Three different atoms in a one-dimensional trap

Atoms A, B and C of masses 3, 1 and 4 move on a continuous line, each in a harmonic trap with ħ = ω = 1. Pairs repel by gδ(x − x′), with g(AB) = 1, g(AC) = 3 and g(BC) = 5. E is the second level of even parity of the internal motion, without the centre of mass's ½.

Bounds are rounded outwards (lower ones down, upper ones up). Gaps come from the printed numbers.

In mass-scaled coordinates this is a plane oscillator, where a pair of reduced mass μ makes a δ line of strength γ = g√μ: 1√(3/4) = 0.86603 for AB, 3√(12/7) = 3.9279 for AC and 5√(4/5) = 4.4721 for BC. Each ordering fills a wedge of angle φ, with cos²φ = (3/4) × (12/7)/3² = 1/7 (67.792°) for BAC, cos²φ = (3/4) × (4/5)/1² = 3/5 (39.232°) for ABC and cos²φ = (12/7) × (4/5)/4² = 3/35 (72.976°) for ACB. Free levels are 1, 3, 3, 3, 5, 5, 5, 5, …, and hard cores on all three pairs give 1 + 180°/67.792° in BAC, so 3 ≤ E ≤ 3.656.

In the free states with (2, 0), (1, 1) and (0, 2) quanta along and across AB, √π V = 0.86603 × [[1, 0, 0], [0, 0, 0], [0, 0, 1/2]] + 3.9279 × [[19/49, −0.1414, 9/49], [−0.1414, 18/49, 0.3888], [9/49, 0.3888, 73/98]] + 4.4721 × [[11/25, −0.2771, 9/25], [−0.2771, 18/25, −0.0693], [9/25, −0.0693, 17/50]] ≈ [[4.357, −1.795, 2.331], [−1.795, 4.663, 1.217], [2.331, 1.217, 4.879]], with eigenvalues 1.005, 5.870 and 7.024, so first order estimates 3 + 1.005/√π = 3.567.

Weinstein weakens each line by letting it act on only n Hermite modes. With G their free resolvent, each negative eigenvalue of 1/γ + G(ε) is a level lifted above ε. Take ε = 3.1 and the mode exp(−x²/2), which leaves 2.6 for the motion across. On one line G = Γ(−1.05)/2Γ(−0.55) = −2.7452. Between lines √π G = Σⱼ C(2j, j) 4⁻ʲ cos²ʲφ/(2j + 1 − ε):
AB and AC: −1/2.1 − (1/14)/0.1 + (3/392)/1.9 + (5/5488)/3.9 + 0.000114/5.9 + …, so the whole series gives G = −0.6692
AB and BC: −1/2.1 − (3/10)/0.1 + (27/200)/1.9 + (27/400)/3.9 + (567/16000)/5.9 + …, so G = −1.9055
AC and BC: −1/2.1 − (3/70)/0.1 + (27/9800)/1.9 + 0.000197/3.9 + 1.48×10⁻⁵/5.9 + …, so G = −0.5096.
On AB, AC and BC, 1/γ + G = [[1.1547 − 2.7452, −0.6692, −1.9055], [−0.6692, 0.2546 − 2.7452, −0.5096], [−1.9055, −0.5096, 0.2236 − 2.7452]], with eigenvalues −4.37, −2.16 and −0.075. Of four free levels under 3.1, one can stay, so E ≥ 3.1. At 3.15, [[−0.640, −0.529, −1.334], [−0.529, −1.540, −0.423], [−1.334, −0.423, −1.571]] lifts two of four, too few.

Rayleigh–Ritz with polynomials in each wedge's polar coordinates gives upper bounds. Gaps are relative to the shift from 3, about 0.287.
n | trial functions | lower | upper | gap | time
1 | hard cores | 3.10 | 3.66 | 195% | 0.12 s
2 | 19 | 3.284 | 3.302 | 6.3% | 0.13 s
4 | 61 | 3.28731 | 3.28752 | 0.073% | 0.15 s
8 | 127 | 3.287471 | 3.287497 | 0.0091% | 0.20 s
16 | 271 | 3.2874915 | 3.2874967 | 0.0018% | 0.45 s
32 | 433 | 3.2874953 | 3.2874967 | 0.00049% | 1.2 s
So 3.2874953 ≤ E ≤ 3.2874967. Eight modes give 3.224 without AB (whose trial ⟨V⟩ is 0.061), 3.242 without AC (whose trial ⟨V⟩ is 0.022) and 3.147 without BC (whose trial ⟨V⟩ is 0.047).

The same methods enclose the other low levels of this symmetry.
level | free | bounds (lower at n = 8) | all cores hard
lowest | 1 | [2.7542, 2.7557] | 1 + 180°/72.976° ≈ 3.467 in ACB
third | 3 | [4.30570, 4.30585] | 3 + 180°/72.976° ≈ 5.467 in ACB
fourth | 3 | [4.6386, 4.6433] | 1 + 180°/39.232° ≈ 5.588 in ABC
fifth | 5 | [5.264531, 5.264605] | 3 + 180°/67.792° ≈ 5.655 in BAC
sixth | 5 | [5.573154, 5.573165] | 1 + 360°/72.976° ≈ 5.933 in ACB

Scaling all couplings:
g(AB), g(AC), g(BC) | lower at n = 16 | upper
0.1, 0.3, 0.5 | 3.0524689 | 3.0524692
0.5, 1.5, 2.5 | 3.1954681 | 3.1954722
2, 6, 10 | 3.3700925 | 3.3700949
10, 30, 50 | 3.546232 | 3.546249